Moment bounds for a tetrahedron of two-orbital ions with four electrons

The cluster has eight orbitals and four electrons, with model parameters in eV:
- ions A, B, C and D: orbitals a and b at ε = 0, with a raised by 0.3; U = 4, J = 0.8
Each atom has Σ εᵢnᵢ + U Σ nᵢ↑nᵢ↓, plus Kanamori's (U − 5J/2)nᵢnⱼ − 2J Sᵢ·Sⱼ + J(c†ᵢ↑c†ᵢ↓cⱼ↓cⱼ↑ + h.c.) for each pair of its orbitals. The hopping −t Σσ (c†ᵢσ cⱼσ + h.c.) has t = 0.2 for A(a)–B(a), B(a)–C(a), C(a)–D(a), A(a)–D(a), A(a)–C(a) and B(a)–D(a); t = 0.1 for A(b)–B(b), B(b)–C(b), C(b)–D(b), A(b)–D(b), A(b)–C(b) and B(b)–D(b).

E(S) is this finite model's lowest energy with total spin S. Do high-degree operators on single atoms or bilinears between atoms give the better lower bound?

Bounds are rounded outwards (lower ones down, upper ones up, after a tiny safety margin that can shift even round values). Gaps and percentages come from the printed numbers, and those marked ≤ are rounded up.

Writing n(s) for n electrons with spin s, the interacting atoms have these lowest energies at and near their fillings:
- A, B, C and D: 0(0) at 0; 1(1/2) at 0; 2(0) at 3.446; 2(1) at 1.9

Without hopping, a lowest state has 1(1/2) on A, 1(1/2) on B, 1(1/2) on C and 1(1/2) on D, at 0. With it, numerical eigenvectors give E(0) ≤ −0.03095, E(1) ≤ −0.02078 and E(2) ≤ 0.0001. For certified lower bounds we minimize ⟨H⟩ over symmetric moments that make ⟨X†Y⟩ positive semidefinite for X and Y in one list for the whole cluster, in a state annihilated by Σnᵢ − 4, by the total Sᶻ − S and S⁺, and by operators that lead to an impossible sector. The list always has 1, c, c† and the bilinears within each atom.

One route adds the bilinears between atoms, which gives the D, Q and G conditions. The other makes each interacting atom's density matrix positive, and adds the spin-½ parts of its cubic operators c†cc and quintic ones c†c†ccc, with adjoints, in which just one orbital, a hopping one, appears an odd number of times. For example, with A's orbitals numbered in order, the commutator of c₁↑ with that atom's energy is 0.3c₁↑ + 4n₁↓c₁↑ + 1.6n₂↑c₁↑ + 2.4n₂↓c₁↑ − 0.8S⁻₂c₁↓ + 0.8c†₁↓c₂↓c₂↑. Spin dressing adds Sᶻc↑ + S⁻c↓, with an ion's spin and another atom's hopping electron.

constraints | moments for each S | seconds | E(0) ≥ | E(1) ≥ | gap/|E(0)|
atomic density matrices | 27, 51 | 0.2 | −1.201 | −0.801 | 3780%
those + cubic | 55, 107 | 0.3 | −0.1125 | −0.0755 | 263%
those + cubic + quintic | 115, 227 | 1.1 | −0.0656 | −0.0503 | 112%
DQG | 55, 116 | 0.5 | −0.0380 | −0.02145 | 23%
DQG + atomic density matrices | 58, 121 | 0.4 | −0.0380 | −0.02144 | 23%
both routes | 138, 281 | 1.6 | −0.03109 | −0.02094 | 0.45%
both + spin dressing | 172, 355 | 2.6 | −0.03109 | −0.02082 | 0.45%

For the singlet, which hopping takes down to −0.0310 eV, the atomic route leaves 4.9 times the gap that DQG does. The trial states put the triplet 10.17 meV above the singlet, and the table proves at least 10.13 meV. These are some uncertified optimal moments for S = 0, each rounded on its own, where a hop is Σσ (c†c + h.c.).

mean of | first row | with cubic | DQG | last row | trial state, symmetrized
electrons in A(a) | 0.500 | 0.240 | 0.017 | 0.001 | 0.0002
electrons in A(b) | 0.500 | 0.760 | 0.983 | 0.999 | 1.000
spin squared on A | 0.750 | 0.746 | 0.750 | 0.747 | 0.747
hop A(a)–B(a) | 1.000 | 0.339 | 0.020 | 0.001 | 0.0003
hop A(b)–B(b) | 1.000 | 0.464 | 0.136 | 0.103 | 0.102
spin product of A and B | −0.250 | −0.249 | −0.250 | −0.249 | −0.249

Scaling every hopping changes the comparison as follows, leaving out rows with a trial energy above −0.005 eV.

S | factor | E(S) ≤ | with cubic | gap | DQG | gap
0 | 0.5 | −0.00775 | −0.0157 | 103% | −0.00811 | 4.6%
0 | 2 | −0.8528 | −1.228 | 44% | −1.007 | 18%
0 | 4 | −3.8554 | −4.225 | 9.6% | −3.966 | 2.9%
1 | 0.5 | −0.005182 | −0.0096 | 85% | −0.005186 | ≤0.08%
1 | 2 | −0.4566 | −0.931 | 104% | −0.587 | 29%
1 | 4 | −2.7808 | −3.267 | 17% | −2.8696 | 3.2%